Carrying a lower bound's operators from one molecule to another: one Ge–Ge σ bond and two Ge–H σ bonds of digermane with its Ge1–Ge2 bond stretched to 3.50 Å

Digermane (Ge₂H₆, SMILES [GeH3][GeH3], with its heavy atoms numbered from the left), with its Ge1–Ge2 bond stretched from 2.36 to 3.50 Å. Bond lengths in Å: Ge1–H3, Ge1–H4 1.50. We keep 6 electrons in 6 localized RHF/def2-SVP orbitals, and freeze the other 64. Filled in the mean field: 1 = σ(Ge1–H3), 2 = σ(Ge1–H4), 3 = σ(Ge1–Ge2). Empty: 4 = σ*(Ge1–Ge2), 5 = σ*(Ge1–H3), 6 = σ*(Ge1–H4).

Let a_p and b_p remove an up and a down electron from orbital p, and E_pq = a_p†a_q + b_p†b_q. Then H = Σ h_pq E_pq + ½ Σ (pq|rs) (E_pq E_rs − δ_qr E_ps) is defined by these rounded integrals, with h_pq = h_qp and (pq|rs) = (qp|rs) = (rs|pq). Any others are set to zero. That can drop small repulsion integrals. With that and the rounding, this H is only a model of the active space. Energies are in millihartree.
h11 = −2096, h22 = −2096, h33 = −1568, h44 = −1386, h55 = −1475, h66 = −1475, h12 = −95, h13 = −73, h14 = 7, h15 = −33, h16 = −52, h23 = −73, h24 = 7, h25 = −52, h26 = −33, h34 = −261, h35 = −44, h36 = −44, h45 = −37, h46 = −37, h56 = −37
(11|11) = 571, (11|22) = 269, (11|33) = 220, (11|44) = 230, (11|55) = 479, (11|66) = 289, (22|22) = 571, (22|33) = 220, (22|44) = 230, (22|55) = 289, (22|66) = 479, (33|33) = 348, (33|44) = 308, (33|55) = 234, (33|66) = 234, (44|44) = 299, (44|55) = 238, (44|66) = 238, (55|55) = 448, (55|66) = 300, (66|66) = 448
(14|14) = 13, (15|15) = 112, (16|16) = 16, (24|24) = 13, (25|25) = 16, (26|26) = 112, (34|34) = 90, (35|35) = 14, (36|36) = 14, (45|45) = 14, (46|46) = 14, (56|56) = 18
(11|14) = −22, (11|15) = −87, (11|24) = −8, (11|25) = 35, (11|26) = 39, (11|34) = 69, (11|35) = 34, (11|45) = 24, (11|46) = −16, (11|56) = 23, (22|14) = −8, (22|15) = 39, (22|16) = 35, (22|24) = −22, (22|26) = −87, (22|34) = 69, (22|36) = 34, (22|45) = −16, (22|46) = 24, (22|56) = 23, (33|13) = 10, (33|14) = 20, (33|15) = 28, (33|23) = 10, (33|24) = 20, (33|26) = 28, (33|56) = −12, (44|14) = 14, (44|15) = 27, (44|24) = 14, (44|26) = 27, (55|14) = −15, (55|15) = −70, (55|23) = 9, (55|25) = 22, (55|26) = 36, (55|34) = 71, (55|35) = 22, (55|45) = 14, (55|46) = −8, (55|56) = 13, (66|13) = 9, (66|15) = 36, (66|16) = 22, (66|24) = −15, (66|26) = −70, (66|34) = 71, (66|36) = 22, (66|45) = −8, (66|46) = 14, (66|56) = 13
(12|15) = 9, (12|16) = 8, (12|25) = 8, (12|26) = 9, (13|14) = 8, (13|15) = 12, (13|34) = 11, (14|15) = 15, (15|16) = 9, (15|34) = 13, (15|45) = −9, (16|56) = 13, (23|24) = 8, (23|26) = 12, (23|34) = 11, (24|26) = 15, (25|26) = 9, (25|56) = 13, (26|34) = 13, (26|46) = −9, (35|45) = 12, (36|46) = 12

E₀ is the lowest energy of this finite-basis H for 6 electrons with total spin 0. ⟨H⟩ is linear in the moments γ_pq = ⟨E_pq⟩ and Γ(pq|rs) = ⟨E_pq E_rs⟩ − δ_qr γ_ps, the spin-free one- and two-electron reduced density matrices (RDMs). As H is real, we can take the state to be real, with γ_pq = γ_qp and Γ(pq|rs) = Γ(rs|pq) = Γ(qp|sr). Minimizing ⟨H⟩ over all values of the moments that meet a chosen set of necessary conditions is a semidefinite program, and gives a lower bound (the variational 2-RDM method, or bootstrap).

Our operators are the excitations E_pq, the triplet excitations M_pq = √6 b_p†a_q, the singlet pairs S_pq = b_q a_p + b_p a_q, the triplet pairs T_pq = √6 a_q a_p, the hole pairs S† and T†, and c_p = √2 a_p and c†. The square roots only clear fractions. Averaging a state over all directions of its spin leaves γ and Γ unchanged, so we always do so, for trial states too. Then γ and Γ determine the averages of our operators' products. Normal ordering gives
⟨M_pq†M_rs⟩ = 3δ_pr γ_qs − Γ(qp|rs) − 2Γ(qs|rp)
⟨S_pq†S_rs⟩ = Γ(pr|qs) + Γ(ps|qr)

The N-representability conditions that we impose are:
- Sum rules, two for the number of electrons and one for the total spin: Σ γ_pp = 6, Σ_r Γ(pq|rr) = 5γ_pq and Σ_r Γ(pr|rq) = −γ_pq.
- Box bounds: 0 ≤ γ_pp ≤ 2, 0 ≤ Γ(pp|qq) ≤ 4, and any other γ is within ±1 and Γ within ±2.
- ⟨A†A⟩ ≥ 0 for each single operator A above.
- The square O†O has ⟨O†O⟩ ≥ 0 for every real combination O of the operators in a chosen basis, so that their moment matrix ⟨A†B⟩ is positive semidefinite. It has a block for each type of operator, and the constant 1 counts as type E. Complete blocks give the P (S, T), Q (S†, T†) and G (E, M) conditions.

This H is small enough to diagonalize, so we do that first. To make a trial state, we take the main kets of the exact lowest state, and optimize and round their amplitudes. This trial state, which we don't normalize, gives an upper bound. In its kets, pq creates the singlet pair a_p†b_q† + a_q†b_p†, and pp creates a_p†b_p†.
ψ = 200|11 22 33⟩ − 54|11 22 44⟩ − 19|11 33 66⟩ − 19|22 33 55⟩ − 7|11 23 44⟩ − 7|13 22 44⟩ + 5|11 44 66⟩ + 5|22 44 55⟩ − 4|11 22 35⟩ − 4|11 22 36⟩ − 4|11 33 46⟩ − 4|22 33 45⟩ − 3|11 33 44⟩ − 3|22 33 44⟩ − 2|11 22 45⟩ − 2|11 22 46⟩ − 2|11 25 33⟩ − 2|11 33 55⟩ − 2|16 22 33⟩ − 2|22 33 66⟩ + 2|33 55 66⟩ + |11 24 36⟩ − |11 26 34⟩ − |11 33 56⟩ + |11 36 44⟩ − |12 33 55⟩ − |12 33 66⟩ − |15 22 34⟩ − |22 33 56⟩ + |22 35 44⟩
Its energy is U ≈ −7243.862, and its correlation energy, counted from its first ket, is 50. The orbitals hold 1.98, 1.98, 1.86, 0.15, 0.02 and 0.02 electrons, each rounded separately. By the gap we mean U minus the lower bound, and by a gain or loss a rise or fall of the lower bound. We also solve with complete blocks beforehand, and use that bound and E₀ to judge our progress and decide when to stop.

We start from the 111 operators that come nearest to annihilating ψ, and add 3 by a quick search that, after each solve, takes the candidate with the highest estimated gain per operator. That gives this basis:
Block E: all but the constant, E11, E22, E33, E41, E42, E51, E52, E53, E61, E62 and E63
Block M: all but M41, M42, M43, M52, M53, M61, M62 and M63
Block S: all but S11, S12, S13, S23 and S33
Block S†: all but S44†, S45†, S46†, S55†, S56† and S66†
Block T: all but T12, T13 and T23
Block T†: all but T45†, T46† and T56†
Block c: c4, c5, c6
Block c†: c1†, c2†, c3†
The bound is then −7422.5.

At each step we look for single operators or small groups that would rule out the current minimizer, and shortlist them, mainly by cheap estimates that use ψ. We try each candidate by solving again, and keep the one that raises the bound most per operator. Those that we show or work through are picked afterwards: the winner, and a sample that favours large gains and violations. Choices are made before rounding, and ties or very near ties are broken arbitrarily. Gains, losses and computed bounds follow from the rounded gaps, so a very small gain or loss shows as zero. Moments, matrix entries, weights and other diagnostics are each rounded from unrounded values, so they can disagree in the last digits, or show as zero when small. Numbers are computed in floating point unless they are called proved. Proved bounds are rounded outwards, and the windows between them come from the printed numbers, as do percentages. By the minimizer we mean the optimal moments, taken near their analytic centre if they aren't unique.

The dual solution is a certificate: it writes ⟨H⟩ as the bound plus nonnegative terms, such as weighted squares. A term's slack is its value in ψ, so the slacks add up to the gap and show where the bound, or ψ, falls short. In a tight certificate, an operator's square can therefore have a large weight only if the operator nearly annihilates ψ. A certificate's split into squares isn't unique, so squares that we quote in different places can come from different splits. In tables, O combines the new operators, and perhaps some already in the basis, so that its square has a negative average at the minimizer.

Step 1. The gap is 178.6. We try 26 candidates, and show 9.
Terms with most slack, taking at most one from each block: 16(2 + Γ(16|16)) has 32; 14(2 + Γ(35|35)) has 28; 14(2 + Γ(36|36)) has 28.
The off-diagonal moments that lower the minimizer's energy most, relative to ψ, are Γ(22|34) = −0.69 (0.00 in ψ; coefficient 138 in ⟨H⟩, counting every term with this moment), Γ(11|34) = −0.66 (0.00 in ψ; coefficient 138 in ⟨H⟩) and Γ(15|15) = −0.48 (−0.19 in ψ; coefficient 112 in ⟨H⟩).
add | O | ⟨O†O⟩ | in ψ | gain
E53 | E35 + 0.7 E53 | −1.9 | 0.90 | 25.6
E61 | E16 + 0.7 E61 | −1.9 | 0.93 | 27.2
M53 | M35 − 0.7 M53 | −6.0 | 2.7 | 27.5
M61 | M16 − 0.7 M61 | −5.7 | 2.8 | 32.6
S11 | S66 + 0.7 S11 | −3.7 | 1.9 | 67.6
S33 | S55 + 0.7 S33 | −4.1 | 1.8 | 62.5
S55† | S33† + 0.7 S55† | −3.8 | 2.2 | 38.6
S66† | S11† + 0.6 S66† | −3.4 | 1.4 | 71.3
T46† | T34† + 0.4 T24† + 0.2 T46† | −0.12 | 0.19 | 1.9
We keep S66†, which puts a singlet pair into σ*(Ge1–H4). To see why S22† and S66† go together, note that S22†|11 33 66⟩ = S66†|11 22 33⟩. These kets have amplitudes −19 and 200 in ψ, so they cancel in S22† + 0.095 S66†. Its square averages to 0.0047 in ψ, against 0.040 for S22† alone. The new certificate has S66† in the square of S22† − 0.68 S26† + 0.28 S11† + 0.19 S66† + …, with weight 74, and its cross terms with S66† supply all of the coefficient 16 of Γ(16|16) in ⟨H⟩.

Steps 2 to 12, showing only what we keep:
step | gap | add | O | ⟨O†O⟩ | in ψ | gain
2 | 107.3 | S44† | S11† + 0.7 S44† | −4.1 | 1.8 | 44.3
3 | 63.0 | S55† | S33† + 0.7 S55† | −3.5 | 2.2 | 35.6
4 | 27.37 | S11 | S55 + 0.2 S11 | −0.085 | 0.045 | 6.92
5 | 20.45 | S33 | S34 − 0.9 S44 − 0.3 S33 | −0.13 | 0.035 | 4.01
6 | 16.44 | E62 | E26 + 0.7 E34 + 0.3 E43 + 0.2 E62 | −0.046 | 0.038 | 1.56
7 | 14.88 | E51 | E15 + 0.7 E34 + 0.3 E43 + 0.2 E51 | −0.050 | 0.041 | 1.68
8 | 13.20 | E22 | E35 + E36 + 0.1 E22 | −0.041 | 0.020 | 1.70
9 | 11.50 | S45† | S11† + 0.1 S45† + 0.1 S55† | −0.015 | 0.0087 | 0.90
10 | 10.60 | S46† | S22† + 0.1 S46† + 0.1 S66† | −0.018 | 0.0087 | 1.06
11 | 9.54 | S56† | S11† − 0.4 S15† − 0.1 S33† + 0.1 S55† + 0.06 S56† + 0.05 S45† | −0.0061 | 0.0062 | 0.99
12 | 8.55 | S13 | S15 + 0.8 S46 − 0.5 S44 − 0.13 S33 + 0.1 S13 | −0.017 | 0.0081 | 0.62

With 12 operators added, the gap is 7.93. We stop here, and accept this gap against the 3.75 that complete blocks would leave. We try removing each operator in turn, and drop 22 that add little. We keep these, with a gap of 8.54:
Complete blocks: S†
Block E: all but the constant, E11, E23, E33, E41, E42, E52, E53, E54, E55, E61, E63, E64 and E66
Block M: all but M16, M41, M42, M43, M52, M53, M54, M55, M56, M61, M62, M63 and M64
Block S: all but S12 and S23
Block T: T15, T16, T25, T26, T35, T36, T45
Block T†: all but T12†, T45†, T46† and T56†

The sum-of-squares certificate for the conditions that we chose, rounded to rational numbers and verified in exact arithmetic, proves E₀ ≥ −7252.40. These are some of its main squares:
weight | operator | slack
111 | S11† − 0.33 S15† − 0.13 S14† + 0.11 S55† + … | 0.3
84 | S22† + 0.2 S12† + 0.17 S15† + 0.16 S34† + … | 0.2
76 | S66 − 0.58 S26 + 0.21 S36 + 0.19 S46 + … | 0.5
32 | S34 − 0.85 S44 − 0.29 S26 − 0.24 S33 + … | 0.2
Note that S11†|22 33 55⟩ = S55†|11 22 33⟩. These kets have amplitudes −19 and 200 in ψ, so they cancel in S11† + 0.095 S55†. Its square averages to 0.0047 in ψ, against 0.040 for S11† alone.
Since S22† puts an electron into the nearly full σ(Ge1–H4), it nearly annihilates ψ, and its square averages to only 0.040 there.
Since S66 takes an electron from the nearly empty σ*(Ge1–H4), it nearly annihilates ψ, and its square averages to only 0.036 there.

With the trial state, we have proved −7252.40 ≤ E₀ ≤ −7243.86, a window of 8.54, or 17% of ψ's correlation energy. Our earlier diagonalization gave E₀ ≈ −7244.75, so the lower bound is off by 7.65 and the upper by 0.89.

The next molecule: Thietane (C₃H₆S, SMILES C1CSC1, with its heavy atoms numbered from the left), with its C1–C4 bond stretched from 1.53 to 2.10 Å. Bond lengths in Å: C1–C2 1.52; C1–H5 1.08. We keep 6 electrons in 6 localized RHF/cc-pVDZ orbitals, and freeze the other 34. Filled in the mean field: 1 = σ(C1–C2), 2 = σ(C1–H5), 3 = σ(C1–C4). Empty: 4 = σ*(C1–C4), 5 = σ*(C1–C2), 6 = σ*(C1–H5). We choose molecules whose active orbitals, when localized, have the same pattern of σ and π bonds, if any. We number each one's orbitals to match the last as well as we can, by their integrals and mean-field density, and carry each operator over by those numbers. H now has these integrals:
h11 = −2936, h22 = −2884, h33 = −2313, h44 = −2090, h55 = −1997, h66 = −1979, h12 = −144, h13 = −112, h14 = −38, h15 = −288, h16 = −30, h23 = −82, h24 = −37, h25 = −47, h26 = −293, h34 = −411, h35 = −31, h36 = −19, h45 = 13, h46 = −1, h56 = −17
(11|11) = 705, (11|22) = 400, (11|33) = 357, (11|44) = 387, (11|55) = 631, (11|66) = 407, (22|22) = 709, (22|33) = 353, (22|44) = 390, (22|55) = 410, (22|66) = 643, (33|33) = 498, (33|44) = 484, (33|55) = 350, (33|66) = 349, (44|44) = 513, (44|55) = 386, (44|66) = 388, (55|55) = 619, (55|66) = 416, (66|66) = 639
(12|12) = 15, (13|13) = 15, (14|14) = 19, (15|15) = 150, (16|16) = 18, (23|23) = 16, (24|24) = 23, (25|25) = 21, (26|26) = 153, (34|34) = 154, (35|35) = 12, (36|36) = 12, (45|45) = 19, (46|46) = 19, (56|56) = 22
(11|12) = 15, (11|13) = 8, (11|14) = 6, (11|24) = −7, (11|25) = 33, (11|26) = 93, (11|34) = 108, (11|35) = 19, (11|36) = −10, (11|45) = 7, (11|46) = −16, (22|12) = 18, (22|14) = −6, (22|15) = 96, (22|16) = 28, (22|26) = 6, (22|34) = 120, (22|35) = −8, (22|36) = 17, (22|45) = −17, (22|46) = 6, (22|56) = 8, (33|13) = 24, (33|14) = 24, (33|15) = 59, (33|23) = 22, (33|24) = 24, (33|26) = 62, (33|34) = −10, (33|35) = 10, (33|36) = 7, (33|45) = 14, (33|46) = 11, (33|56) = −12, (44|12) = 7, (44|13) = 18, (44|14) = 18, (44|15) = 81, (44|23) = 16, (44|24) = 18, (44|26) = 84, (44|34) = 10, (44|35) = 6, (44|45) = 8, (44|46) = 6, (44|56) = −12, (55|12) = 10, (55|25) = 24, (55|26) = 98, (55|34) = 111, (55|35) = 15, (55|36) = −6, (55|46) = −13, (66|12) = 12, (66|15) = 101, (66|16) = 19, (66|34) = 120, (66|36) = 13, (66|45) = −12
(12|15) = 11, (12|16) = 13, (12|25) = 14, (12|26) = 10, (12|56) = 13, (13|14) = 16, (13|15) = 7, (13|24) = 7, (13|35) = 11, (13|45) = 14, (14|23) = 7, (14|24) = 9, (14|35) = 13, (14|45) = 18, (15|26) = 40, (15|34) = 47, (15|56) = −7, (16|25) = 12, (16|26) = −6, (16|56) = 17, (23|24) = 19, (23|26) = 7, (23|36) = 10, (23|46) = 14, (24|36) = 13, (24|45) = 6, (24|46) = 18, (25|26) = 6, (25|56) = 17, (26|34) = 44, (26|36) = −6, (26|56) = −9, (34|56) = −6, (35|45) = 14, (36|46) = 14

As before, we first diagonalize H, solve with complete blocks, and make a trial state:
ψ = 200|11 22 33⟩ − 41|11 22 44⟩ − 17|11 33 66⟩ − 16|22 33 55⟩ + 4|11 44 66⟩ − 4|15 26 33⟩ + 4|22 44 55⟩ + 3|11 23 46⟩ − 3|13 22 44⟩ + 3|13 22 45⟩ − 3|16 22 33⟩ + 2|11 22 34⟩ + 2|11 22 35⟩ − 2|11 23 44⟩ − 2|11 25 33⟩ − 2|11 26 34⟩ − 2|11 33 44⟩ − 2|15 22 34⟩ − 2|16 25 33⟩ − 2|22 33 44⟩ + 2|33 55 66⟩ + |11 22 36⟩ − |11 23 66⟩ − |11 33 55⟩ − |12 33 66⟩ − |13 22 55⟩ + |15 26 44⟩ − |22 33 66⟩
Its energy is U ≈ −10073.233, and its correlation energy, counted from its first ket, is 67. The orbitals hold 1.98, 1.98, 1.91, 0.09, 0.02 and 0.02 electrons.

With the same 104 operators, the bound is −10091.07 and the gap is 17.84. This is what removing some of them would lose, for the last H and for this one:
operator | loss before | loss now
E31 | 0.20 | 0.90
E46 | 0.24 | 0.55
M36 | 0.23 | 0.04
S13 | 0.73 | 0.38
S22 | 3.92 | 3.14
S44 | 19.36 | 31.5
S35† | 0.42 | 0.46
T16 | 0.15 | 0.17

If a square averages to −v at the minimizer, forcing it up to zero should raise the bound by about kv²/2, where k is its stiffness. A new operator often gains more than that, since it allows other squares too. One extra solve gives the stiffness of every square: 1/k = gᵀ(∇²Φ)⁻¹g, where g is the gradient of that average with respect to the independent moments, and Φ = −μ Σ log det is the interior-point solver's barrier, summed over the blocks and scalar inequalities, at the central path's point with μ = gap/200. These estimates can be a poor guide, so we leave them out at steps where box bounds account for much of the gap.

Step 1. The gap is 17.84. We try 26 candidates, and show 7.
Terms with most slack: the square of S23† + 0.64 S26† − 0.5 S13† − 0.46 S22† + … with weight 66 has 1.8; the square of M15 + 0.44 M26 − 0.42 M12 + 0.25 M23 + … with weight 34 has 1.2; the square of E26 + 0.93 E15 + 0.53 E34 + 0.21 E43 + … with weight 120 has 1.0.
(a) The minimizer has Γ(24|36) = −0.13 (−0.01 in ψ; coefficient 26 in ⟨H⟩). For A = M26, B = M34, C = M43 and D = M62,
⟨A†A⟩ = 3γ66 − 2Γ(22|66) − Γ(26|62) = 0.088
⟨A†B⟩ = −2Γ(23|46) − Γ(26|43) = 0.033, ⟨B†B⟩ = 3γ44 − 2Γ(33|44) − Γ(34|43) = 0.27
⟨A†C⟩ = −2Γ(24|36) − Γ(26|34) = 0.34, ⟨B†C⟩ = −3Γ(34|34) = 1.20, ⟨C†C⟩ = 3γ33 − 2Γ(33|44) − Γ(34|43) = 5.69
⟨A†D⟩ = −3Γ(26|26) = 0.68, ⟨B†D⟩ = −2Γ(24|36) − Γ(26|34) = 0.34, ⟨C†D⟩ = −2Γ(23|46) − Γ(26|43) = 0.03, ⟨D†D⟩ = 3γ22 − 2Γ(22|66) − Γ(26|62) = 5.90
So O = A + 0.9B − 0.3C − 0.2D has ⟨O†O⟩ = −0.13, against 0.13 in ψ.
Adding M43 and M62 would give the enlarged matrix the lowest eigenvalue −0.17, whose eigenvector's square has stiffness 210, which suggests a gain of 3.0. They gain 4.39, and separately they gain 2.10 and 1.78.
(b) The minimizer has Γ(15|66) = −0.027 (0.000 in ψ; coefficient 202 in ⟨H⟩) and Γ(16|25) = −0.10 (0.00 in ψ; coefficient 24 in ⟨H⟩). For A = S56, B = S16 and C = S12,
⟨A†A⟩ = Γ(55|66) + Γ(56|65) = 0.0168
⟨A†B⟩ = Γ(15|66) + Γ(16|65) = −0.0173, ⟨B†B⟩ = Γ(11|66) + Γ(16|61) = 0.022
⟨A†C⟩ = Γ(15|26) + Γ(16|25) = −0.151, ⟨B†C⟩ = Γ(11|26) + Γ(12|61) = −0.010, ⟨C†C⟩ = Γ(11|22) + Γ(12|21) = 1.96
So O = A + 0.6B + 0.1C has ⟨O†O⟩ = −0.0078, against 0.016 in ψ.
Adding S12 would give eigenvalue −0.019 and stiffness 4300, so we expect 0.78. It gains 1.01.
Gains from other candidates: E33 and E66 → 2.69; E53 → 0.06; M43 → 2.10; M62 → 1.78; T12† → 0.08.
We keep M43 and M62. Note that M26|11 33 66⟩ = −M62|11 22 33⟩. These kets have amplitudes −17 and 200 in ψ, so they cancel in M26 − 0.085 M62. Its square averages to 0.0024 in ψ, against 0.046 for M26 alone. The new certificate has M62 in the square of M15 + 0.89 M26 − 0.51 M66 − 0.12 M62 + …, with weight 28, and its cross terms with M62 supply 13 of the coefficient 24 of Γ(16|25) in ⟨H⟩.

Step 2. The gap is 13.45. We try 30 candidates, and show 10.
Off the diagonal, the energy is lowered most by Γ(16|22) = −0.17 (−0.06 in ψ; coefficient 56 in ⟨H⟩), Γ(15|15) = −0.193 (−0.160 in ψ; coefficient 150 in ⟨H⟩), Γ(15|34) = −0.12 (−0.07 in ψ; coefficient 94 in ⟨H⟩) and Γ(26|26) = −0.200 (−0.169 in ψ; coefficient 153 in ⟨H⟩).
add | lowest eigenvector of the enlarged matrix | eigenvalue −v | eigenvector's square in ψ | k | kv²/2 | gain
E33 | 0.6 E15 + 0.4 E22 − 0.4 E33 − 0.3 E44 + … | −0.021 | 0.0079 | 1800 | 0.40 | 1.05
E33, E66 | 0.6 E15 + 0.4 E66 − 0.4 E33 + 0.4 E22 + … | −0.037 | 0.0038 | 1400 | 1.0 | 2.46
M16 | 0.6 M16 − 0.4 M34 + 0.3 M36 − 0.3 M15 + … | −0.022 | 0.017 | 440 | 0.11 | 0.27
M41 | 0.6 M24 + 0.5 M35 + 0.3 M25 − 0.07 M41 + … | −0.017 | 0.024 | 890 | 0.13 | 0.17
M42 | 0.7 M36 + 0.4 M24 + 0.2 M15 − 0.06 M42 + … | −0.010 | 0.020 | 840 | 0.04 | 0.07
S12 | 0.7 S44 − 0.4 S66 + 0.4 S26 + 0.1 S12 + … | −0.021 | 0.017 | 2300 | 0.51 | 1.17
T12 | 0.9 T26 − 0.3 T15 − 0.09 T16 − 0.05 T12 + … | −0.012 | 0.0077 | 6800 | 0.49 | 0.78
T24, T34, T46 | 0.8 T34 − 0.4 T46 + 0.3 T35 − 0.2 T45 + … | −0.015 | 0.0072 | 700 | 0.08 | 0.24
T12† | 0.5 T13† − 0.5 T34† + 0.4 T12† − 0.4 T26† + … | −0.0042 | 0.0065 | 1700 | 0.01 | 0.06
T56† | 0.9 T15† − 0.3 T26† + 0.1 T25† + 0.04 T56† + … | −0.011 | 0.0077 | 2700 | 0.16 | 0.87
We keep E33 and E66. The sum E33 + E44 counts the electrons in σ(C1–C4) and σ*(C1–C4) together, and that number fluctuates much less than its parts: its variance is 0.0017 in ψ, against 0.16 for E33 alone. The new certificate has E33 in the square of E66 + 0.99 E22 − 0.98 E33 − 0.92 E44 + …, with weight 29.

With 4 operators added, the gap is 10.99. We stop here, and accept this gap against the 5.32 that complete blocks would leave. We try removing each operator in turn, and drop 14 that add little. We keep these, with a gap of 11.87:
Block E: all but the constant, E11, E23, E41, E42, E52, E53, E54, E55, E61, E63 and E64
Block M: M11, M13, M14, M15, M22, M23, M24, M26, M32, M33, M34, M35, M36, M43, M44, M51, M62, M66
Block S: all but S12, S16, S23 and S24
Block S†: all but S14† and S36†
Block T: T15, T16, T25, T26, T35
Block T†: all but T12†, T13†, T45†, T46† and T56†

The sum-of-squares certificate for the conditions that we chose, rounded to rational numbers and verified in exact arithmetic, proves E₀ ≥ −10085.10. These are some of its main squares:
weight | operator | slack
247 | E26 + 0.27 E15 + 0.2 E34 + 0.12 E62 + … | 0.6
215 | E15 + 0.17 E34 + 0.1 E51 − 0.09 E12 + … | 0.5
99 | E34 + 0.23 E14 + 0.2 E43 + 0.14 E46 + … | 0.3
39 | S44 − 0.72 S34 + 0.35 S46 + 0.23 S26 + … | 0.3
Note that E26|11 33 66⟩ = E62|11 22 33⟩. These kets have amplitudes −17 and 200 in ψ, so they cancel in E26 + 0.085 E62. Its square averages to 0.0044 in ψ, against 0.019 for E26 alone.

With the trial state, we have proved −10085.10 ≤ E₀ ≤ −10073.23, a window of 11.87, or 18% of ψ's correlation energy. Our earlier diagonalization gave E₀ ≈ −10074.23, so the lower bound is off by 10.87 and the upper by 1.00.

Here is a summary, with the gap that each H has if we give it the final basis, or complete blocks:
molecule | gap at first | added | dropped | kept | gap then | with the final basis | with complete blocks
1 | 178.6 | 12 | 22 | 104 | 8.54 | 11.79 | 3.75
2 | 17.84 | 4 | 14 | 94 | 11.87 | 11.87 | 5.32